Ground state of 5 particles with the image-screened repulsion 1/r − 1/√(r² + 1) in a 2D harmonic trap

5 identical classical particles move in 2 dimensions, each with the energy U = ρ²/2 at distance ρ from the centre. Each of the 10 pairs adds v = 1/r − 1/√(r² + 1), with r the straight-line distance. Enclose the lowest energy E₀ over all configurations.

Bounds are rounded outwards (lower ones down, upper ones up). Gaps come from the printed bounds.

The tangent in r² at r = 1.35 gives v ≥ 0.32371 − 0.097778r² (rounded outwards). As Σ_pairs r² ≤ 5 Σρ², each particle is left with U − 0.48889ρ² ≥ 0, and E₀ ≥ 3.237. A regular 5-gon at ρ = 0.89 has the distances 1.046, 1.693. Unrounded, they give v = 0.264842, 0.0821074, with U = 0.39605, so E₀ ≤ 3.71500.

The best of 600 numerical descents (5 mirror lines), with its particles grouped by ρ, and with distances and energies from the unrounded positions:
particles | ρ | azimuths φ (°) | nearest r | ΣU | Σv within
5 | 0.895 | 0 72 144 216 288 | 1.052 | 2.000467 | 1.714324
The total, verified and rounded up, gives E₀ ≤ 3.71480.

Let K(x, x′) = Σ_m K_m(ρ, ρ′) cos m(φ − φ′). If each K_m is a positive semidefinite form in a few functions of ρ, then Σ_ij K, with i = j included, is a sum of squares. Subtracting it and sharing the one-body terms among the pairs gives E₀ ≥ 10 min [v − 2K(x, x′) + W(x) + W(x′)] with W = [U − K(x, x)]/4. With functions adapted to the trial configuration above, a semidefinite program picks K at sampled positions, and the minimum is then bounded rigorously on small cells, and far out by the growth of U. Its dual, the relaxed optimum, is a pair distribution that no configuration need have. The table gives its (uncertified) particle count and mean ρ. Gaps are relative to 5a|v′(a)| = 2.95, with a = 1.05 the median nearest distance.
functions for m = 0, 1, … | relaxed optimum | lower bound | gap | seconds
2 1 | 5 at 0.85 | 3.277 | 15% | 4.9
3 1 1 1 | 5 at 0.82 | 3.502 | 7.2% | 4.5
4 2 2 1 1 1 | 5 at 0.88 | 3.70774 | 0.24% | 5.0
5 3 3 2 2 2 1 1 | 5 at 0.89 | 3.71464 | 0.0054% | 5.3

A harmonic costs nothing on a thin ring where its own sum vanishes. On the trial's largest row, the unrounded angles give Σ_ij cos m(φ − φ′) = 0, 0, 0, 0, 25, 0, 0 for m = 1 to 7. Most of the best kernel's gap of 0.00016 is lost in passing from sampled positions to whole cells.

In all, 3.71464 ≤ E₀ ≤ 3.71480, a gap of 0.0054% against the tangent's 16%.